A waveguide of width 4 with three bulges

x | 0 | 1 | 2 | 6 | 8 | 12 | 16 | 20 | 24 | 28
ceiling | 4 | 5 | 3 | 5 | 4 | 3 | 4 | 7 | 7 | 4
floor | 0 | 0 | 0 | 0 | 0 | 0 | 0 | 0 | 0 | 0

Two hard walls run straight between these heights, and level beyond them. Bound the eigenvalues λₙ of −∇² below the continuum.

Bounds are rounded outwards (lower ones down, upper ones up), and all levels with the potential V are rounded down. Gaps and percentages come from the printed numbers.

The continuum's edge is π²/16 = 0.6168503. A cross-section of width w costs at least V = π²/w², so the lowest level of −f″ + Vf is a lower bound. Trial states f(x) times the local transverse ground state instead see W = V + (π²(a² + ab + b²)/3 + (a − b)²/4)/w², where a and b are the floor's and ceiling's slopes. So every level of −f″ + Wf is an upper bound (Born–Huang).

x | w | a, b | Ww²
0 to 1 | 4 to 5 | 0, 1 | 4π²/3 + 1/4 = 13.41
1 to 2 | 5 to 3 | 0, −2 | 7π²/3 + 1 = 24.03
2 to 6 | 3 to 5 | 0, 1/2 | 13π²/12 + 1/16 = 10.75
6 to 8 | 5 to 4 | 0, −1/2 | 13π²/12 + 1/16 = 10.75
8 to 12 | 4 to 3 | 0, −1/4 | 49π²/48 + 1/64 = 10.09
12 to 16 | 3 to 4 | 0, 1/4 | 49π²/48 + 1/64 = 10.09
16 to 20 | 4 to 7 | 0, 3/4 | 19π²/16 + 9/64 = 11.86
20 to 24 | 7 | 0, 0 | π² = 9.870
24 to 28 | 7 to 4 | 0, −3/4 | 19π²/16 + 9/64 = 11.86

At the energy edge − κ², the solution that decays on the left starts with f′/f = κ. By Sturm, a level lies lower exactly if f has a node or ends with f′/f < −κ. In unit steps, integrate with each step's least V at κ = 0.6, and with its largest W at κ = 0.54. The integration carries unrounded values.

to x | w there | least V | f′/f | largest W | f′/f
1 | 5 | 0.395 | 0.465 | 0.838 | 0.670
2 | 3 | 0.395 | 0.413 | 2.670 | 1.476
3 | 7/2 | 0.806 | 0.651 | 1.195 | 1.000
4 | 4 | 0.617 | 0.615 | 0.878 | 0.795
5 | 9/2 | 0.487 | 0.528 | 0.672 | 0.645
6 | 5 | 0.395 | 0.438 | 0.531 | 0.522
7 | 9/2 | 0.395 | 0.402 | 0.531 | 0.480
8 | 4 | 0.487 | 0.449 | 0.672 | 0.553
9 | 15/4 | 0.617 | 0.550 | 0.718 | 0.605
10 | 7/2 | 0.702 | 0.634 | 0.824 | 0.680
11 | 13/4 | 0.806 | 0.715 | 0.955 | 0.769
12 | 3 | 0.934 | 0.801 | 1.121 | 0.870
13 | 13/4 | 0.934 | 0.819 | 1.121 | 0.888
14 | 7/2 | 0.806 | 0.758 | 0.955 | 0.812
15 | 15/4 | 0.702 | 0.690 | 0.824 | 0.731
16 | 4 | 0.617 | 0.626 | 0.718 | 0.654
17 | 19/4 | 0.437 | 0.501 | 0.741 | 0.648
18 | 11/2 | 0.326 | 0.382 | 0.526 | 0.520
19 | 25/4 | 0.253 | 0.273 | 0.392 | 0.388
20 | 7 | 0.201 | 0.169 | 0.304 | 0.263
21 | 7 | 0.201 | 0.096 | 0.201 | 0.105
22 | 7 | 0.201 | 0.036 | 0.201 | −0.022
23 | 7 | 0.201 | −0.019 | 0.201 | −0.154
24 | 7 | 0.201 | −0.077 | 0.201 | −0.338
25 | 25/4 | 0.201 | −0.145 | 0.304 | −0.545
26 | 11/2 | 0.253 | −0.175 | 0.392 | −1.029
27 | 19/4 | 0.326 | −0.129 | 0.526 | −24.5
28 | 4 | 0.437 | 0.047 | 0.741 | node

The first ends above −0.6 with no node, so no level is below 0.2568. The second has a node, so λ₁ ≤ 0.3253. These and finer steps give these levels, where with V only the first is a bound:

step | levels with V | with W
1 | 0.2688, 0.4405, 0.5493 | 0.3165, 0.5657
1/4 | 0.2775, 0.4638, 0.5951 | 0.3041, 0.5317
1/32 | 0.2803, 0.4713, 0.60877 | 0.3010, 0.5227

Cutting off a lead 1.5 widths down with a Robin wall of coefficient κ leaves a tail that costs at least its threshold minus κ². So λₙ is at least the smaller of that and the cut region's n-th level, which finite elements bound by Lehmann–Goerisch. The same functions, with tails that decay at the rate κ, give upper bounds. Binding is the edge minus the upper bound.

n | κ | lower | upper | binding/edge | gap/binding
1 | 0.566 | 0.296369 | 0.296371 | 52.0% | 0.00062%
2 | 0.3292 | 0.508411 | 0.508413 | 17.6% | 0.0018%

Neumann cuts at x = 0 and 28 leave level 3 at or above 0.6449, so exactly two levels lie below the edge. Of the binding energies of the first two, in steps of 1/32, V gives 105% and 134%, and W gives 99% and 87%. The stepped V also has one spurious level.